SU(2) electrons at fillings 1/5, 4/5 and 4/3 of the n = 1 Landau level, above a metal gate

Electrons with two degenerate flavours on the infinite plane are confined to the n = 1 Landau level, with ν particles per flux quantum. Lengths are in magnetic lengths ℓ, and energies in e²/ℓ. A metal plane at distance 3 gives each charge an opposite image. The pair potential is v(r) = 1/r − 1/√(r² + 36), with transform v̂(k) = 2π(1 − exp(−6k))/k. The level's form factor is F = 1 − (1/2)x, with x = k². We bound ε, the least interaction energy per particle less the uniform mean field, over all flavour states, in this projected model.

Bounds are rounded outwards: lower ones and their terms down, and upper ones (the trial states' energies) up. Gaps and percentages come from the printed numbers.

The guiding centres Rⱼ have a structure factor s = ⟨|Σⱼ exp(ik·Rⱼ)|²⟩/N ≥ 0, averaged over angles and without the mean density's peak. Write x = k² and [f] = ∫s f exp(−x/2) dx. A particle has on average aₘ = 2ν − 2(−1)ᵐ + [Lₘ] ≥ 0 partners of relative angular momentum m, with Laguerre's Lₘ(x). Swapping a pair's flavours gives −(−1)ᵐ, so the SU(2) generators' structure factor, also nonnegative, has moments [Lₘ]′ = 3 − (3/2)aₘ for even m and −3 + (1/2)aₘ for odd m. Pairs of holes can't be negative in number either, so aₘ ≥ 12 − 12/ν for odd m and 4 − 4/ν for even m. With U = (1 − (1/2)x)² v̂/(4π), ε = ε₀ + [U]/2, where ε₀ = −½∫U exp(−x/2) dx = −0.39253, rounded down. Since s ≥ 0, any W ≤ U has [W] ≤ [U], and any Y ≥ 0 has [Y] ≥ 0. A certificate is a W whose moment the constraints bound from below. Interval arithmetic proves each inequality for all x > 0.

ν = 1/5.
W = 0.154L₀ + 0.035L₁ + 0.114L₂ + 0.021L₃ = 0.324 − 0.326x + 0.177x²/2 − 0.021x³/6 ≤ U

x | 0.5 | 1 | 1.8 | 4 | 7.6 | 10 | 15
U | 0.3920 | 0.1247 | 0.0037 | 0.2500 | 1.422 | 2.530 | 5.454
W | 0.1827 | 0.0830 | 0.0035 | 0.2120 | 1.422 | 2.414 | 3.534

So [W] = 0.424 − 0.648ν + 0.154a₀ + 0.035a₁ + 0.114a₂ + 0.021a₃, and ε ≥ −0.39253 + 0.14720 = −0.24533.

ν = 4/5.
W = 0.08L₀ + 0.079L₂ + 0.005L₃ = 0.164 − 0.173x + 0.094x²/2 − 0.005x³/6 ≤ U

x | 0.5 | 1 | 2.1 | 4 | 7 | 10 | 18.4
U | 0.3920 | 0.1247 | 0.0009 | 0.2500 | 1.181 | 2.530 | 7.838
W | 0.0891 | 0.0372 | 0.0003 | 0.1707 | 0.9702 | 2.301 | 7.702

So [W] = 0.308 − 0.328ν + 0.08a₀ + 0.079a₂ + 0.005a₃, and ε ≥ −0.39253 + 0.02280 = −0.36973.

ν = 4/3.
W = 0.091L₀ + 0.089L₂ + 0.008L₃ = 0.188 − 0.202x + 0.113x²/2 − 0.008x³/6 ≤ U

x | 0.5 | 1 | 2.1 | 4 | 7 | 12.7
U | 0.3920 | 0.1247 | 0.0009 | 0.2500 | 1.181 | 4.016
W | 0.1010 | 0.0412 | 0.0006 | 0.1987 | 1.085 | 4.004

So [W] ≥ 0.04666 + 0.091(a₀ − 1) + 0.089(a₂ − 1) + 0.008(a₃ − 3), and ε ≥ −0.39253 + 0.02333 = −0.36920.

Upper bounds come from Hartree–Fock states with full flavours and one partly filled. Uniform occupation f of a flavour gives its particles fε₀.

State | ν = 1/5 | ν = 4/5 | ν = 4/3
uniform occupation | −0.0785 | −0.3140 | −0.3271
stripes | −0.1832 (period 5.3) | −0.3401 (period 5.3) | −0.3520 (period 5)
triangular Wigner crystal | −0.2127 | −0.3475 (of holes) | −0.3544
triangular crystal of 2-particle bubbles | −0.1618 | −0.3348 (of holes) | −0.3535
triangular crystal of 3-particle bubbles | – | – | −0.3457

Optimized lower bounds follow, first from the pair constraints up to a given m, and last with one group of them left out.

Constraints | ν = 1/5 | ν = 4/5 | ν = 4/3 | Time
s ≥ 0 alone | −0.3926 | −0.3926 | −0.3926 | –
m ≤ 1 | −0.3926 | −0.3926 | −0.3926 | 0.05 s
m ≤ 3 | −0.2453 | −0.3693 | −0.3691 | 0.07 s
m ≤ 5 | −0.2329 | −0.3670 | −0.3691 | 0.1 s
m ≤ 7 | −0.2311 | −0.3669 | −0.3691 | 0.1 s
m ≤ 11 | −0.2311 | −0.3667 | −0.3691 | 0.2 s
m ≤ 15 | −0.2310 | −0.3666 | −0.3690 | 0.3 s
m ≤ 19 | −0.2308 | −0.3663 | −0.3690 | 0.5 s
m ≤ 19 without aₘ ≥ 0 | −0.3926 | −0.3926 | −0.3690 | –
m ≤ 19 without the flavour channel | −0.2308 | −0.3667 | −0.3691 | –
m ≤ 19 without hole pairs | – | – | −0.3926 | –

With gaps relative to the best trial energy:
At ν = 1/5, −0.2308 ≤ ε ≤ −0.2127 (8.5%); at maximal polarization, the pair constraints of the one partly filled flavour give ε ≥ −0.2306.
At ν = 4/5, −0.3663 ≤ ε ≤ −0.3475 (5.4%); at maximal polarization, the pair constraints of the one partly filled flavour give ε ≥ −0.3521.
At ν = 4/3, −0.3690 ≤ ε ≤ −0.3544 (4.1%); at maximal polarization, the pair constraints of the one partly filled flavour give ε ≥ −0.3637.

The first amplitudes at the relaxations' optima are uncertified, and 0 means under 0.0005.

m | 0 | 1 | 2 | 3 | 4 | 5 | 6 | 7
pseudopotential Vₘ | 0.457 | 0.269 | 0.309 | 0.178 | 0.131 | 0.104 | 0.0856 | 0.0724
ν = 1/5: aₘ with pair constraints | 0 | 0 | 0 | 0 | 0 | 0 | 0 | 0
in the best trial state | 0 | 0.01 | 0 | 0.17 | 0 | 0.71 | 0 | 1.38
ν = 4/5: aₘ with pair constraints | 0 | 3.07 | 0 | 1.03 | 3.93 | 0.40 | 0.08 | 4.77
in the best trial state | 0 | 3.00 | 0 | 3.04 | 0 | 3.18 | 0 | 3.35
ν = 4/3: aₘ with pair constraints | 1.00 | 4.18 | 1.00 | 3.00 | 2.78 | 4.01 | 1.00 | 3.88